Casimir inequalities for the spin-(½, 5/2) Heisenberg sawtooth chain

Each cell n ∈ ℤ has spins aₙ and bₙ of lengths ½ and 5/2 (ħ = 1), and

H = Σₙ [aₙ·bₙ + bₙ·aₙ₊₁ + aₙ·aₙ₊₁].

Bound the ground-state energy per cell, e, in exact rationals by adding angular momenta.

Bounds and percentage ranges are rounded outwards (lower ends down, upper ends up), but a fraction's decimal after ≈ is rounded to the nearest. The gap and percentages come from the printed bounds.

Averaged over n, let x = ⟨aₙ·bₙ + bₙ·aₙ₊₁⟩/2 and y = ⟨aₙ·aₙ₊₁⟩, so that e = 2x + y. A block here is two groups of spins, with one coupling inside each and one between them. The pairs in a group of total length A add up to [A(A + 1) − Σs(s + 1)]/2, and groups of lengths A ≥ B have a scalar product in [−B(A + 1), AB]. A block's lowest level, averaged over its images under the lattice's symmetries, is a linear inequality on the means, and a linear program combines these.

Single bonds give x ≥ −7/4 and y ≥ −3/4, so e ≥ −7/2 − 3/4 = −17/4 = −4.25.

Blocks of three spins:
- a₂·(b₁ + b₂) ≥ −½×(5 + 1), so x ≥ −3/2 (the last optimum had −7/4).
- With a₁ + a₂ of length 0 or 1, 2 b₁·(a₁ + a₂) + 7 a₁·a₂ is at least 0 − 21/4 = −21/4 or −7 + 7/4 = −21/4, so 4x + 7y ≥ −21/4 (was −49/4).
Then e = (10/7)x + (1/7)(4x + 7y) ≥ −15/7 − 3/4 = −81/28 ≈ −2.8929. An optimal point is x = −3/2, y = 3/28. Such blocks of four, five or six gain nothing in x and y alone.

Bring in the uncoupled p = ⟨bₙ·bₙ₊₁⟩ and q = ⟨aₙ·bₙ₊₁ + bₙ·aₙ₊₂⟩/2, which must cancel in the end:
- With a₁ + b₁ + b₂ of length ½, 3/2, 5/2, 7/2, 9/2 or 11/2, 11 a₂·(a₁ + b₁ + b₂) + a₁·b₁ + a₁·b₂ + b₁·b₂ is at least −17, −21, −24, −26, −27 or −27, so 23x + 11y + p + q ≥ −27.
- With a₁ + b₁ of length 2 or 3, −6 b₂·(a₁ + b₁) + 5 a₁·b₁ is at least −30 − 35/4 = −155/4 or −45 + 25/4 = −155/4, so 5x − 6p − 6q ≥ −155/4.
Then e = (1/67)(4x + 7y) + (60/737)(23x + 11y + p + q) + (10/737)(5x − 6p − 6q) ≥ −21/268 − 1620/737 − 775/1474 = −751/268 ≈ −2.8022. An optimal point is x = −385/268, y = 19/268, p = 1575/268, q = −165/268.

All two-group blocks of up to six among seven consecutive spins (ordered a₁, b₁, a₂, …), with 9 unknowns, give e ≥ −2.7896 from 8 inequalities, a separate certificate that is not printed. The uncoupled p and q were picked with hindsight, by trying subsets of the means in this program's certificate.

From above, take products of blocks in which two groups at full length are coupled to their least total spin. The projection theorem gives the moments, and a bond between blocks has their product. Periods of 1, 2, 3 and 4 cells were searched.
- Single spins, repeated every cell: point a₁ up and b₁ down. Then x = −5/4 and y = 1/4, so e ≤ −9/4 = −2.25.
- Pairs, repeated every cell: couple b₁ with a₁ to total spin 2, pointing up, so that ⟨a₁·b₁⟩ = −7/4, ⟨bᶻ₁⟩ = 7/3 and ⟨aᶻ₁⟩ = −1/3. Then x = (−7/4 − 7/9)/2 = −91/72 and y = 1/9, so e ≤ −29/12 ≈ −2.4167.
- Up to five spins, repeated every two cells: couple b₁ + b₂ (spin 5) with a₁ + a₂ (spin 1) to total spin 4, pointing up, so that, for example, ⟨a₁·b₁⟩ = −3/2, ⟨bᶻ₁⟩ = 12/5 and ⟨aᶻ₁⟩ = −2/5. Then x = (−3×3/2 − 24/25)/4 = −273/200 and y = (1/4 + 4/25)/2 = 41/200, so e ≤ −101/40 = −2.525.

Numerically, locally translation-invariant density matrices on 7 spins certify e ≥ −2.77224 (0.7 s for the best cluster tried), and a matrix-product state of bond dimension 16 certifies e ≤ −2.77219 (0.7 s). The gap between the rational bounds −2.7896 (from all two-group blocks) and −101/40 is 0.2646, about 9.5% of |e| ≈ 2.77219. By the numerical bounds, the rational lower bound's own error is 6 to 7% of that gap.

The matrix-product state has x = −1.4857, y = 0.1991, p = 5.9863 and q = −0.9534 (uncertified). Its excess over −751/268 is the sum of each inequality's slack times its multiplier:

inequality | slack | multiplier | product
4x + 7y ≥ −21/4 | 0.7009 | 1/67 | 0.0105
23x + 11y + p + q ≥ −27 | 0.0519 | 60/737 | 0.0042
5x − 6p − 6q ≥ −155/4 | 1.1241 | 10/737 | 0.0153

These products, from the rounded means, add up to 0.0300.

With coupling J on the y bonds, e = 2x + Jy. Keep to coupled pairs. Other blocks then matter too:
- a₂·(a₁ + a₃) ≥ −½×(1 + 1), so y ≥ −1/2.

J | optimal x, y | e ≥
0 to 7/2 | −3/2, 3/28 | −3 + (3/28)J
7/2 to 4 | −7/16, −1/2 | −7/8 − (1/2)J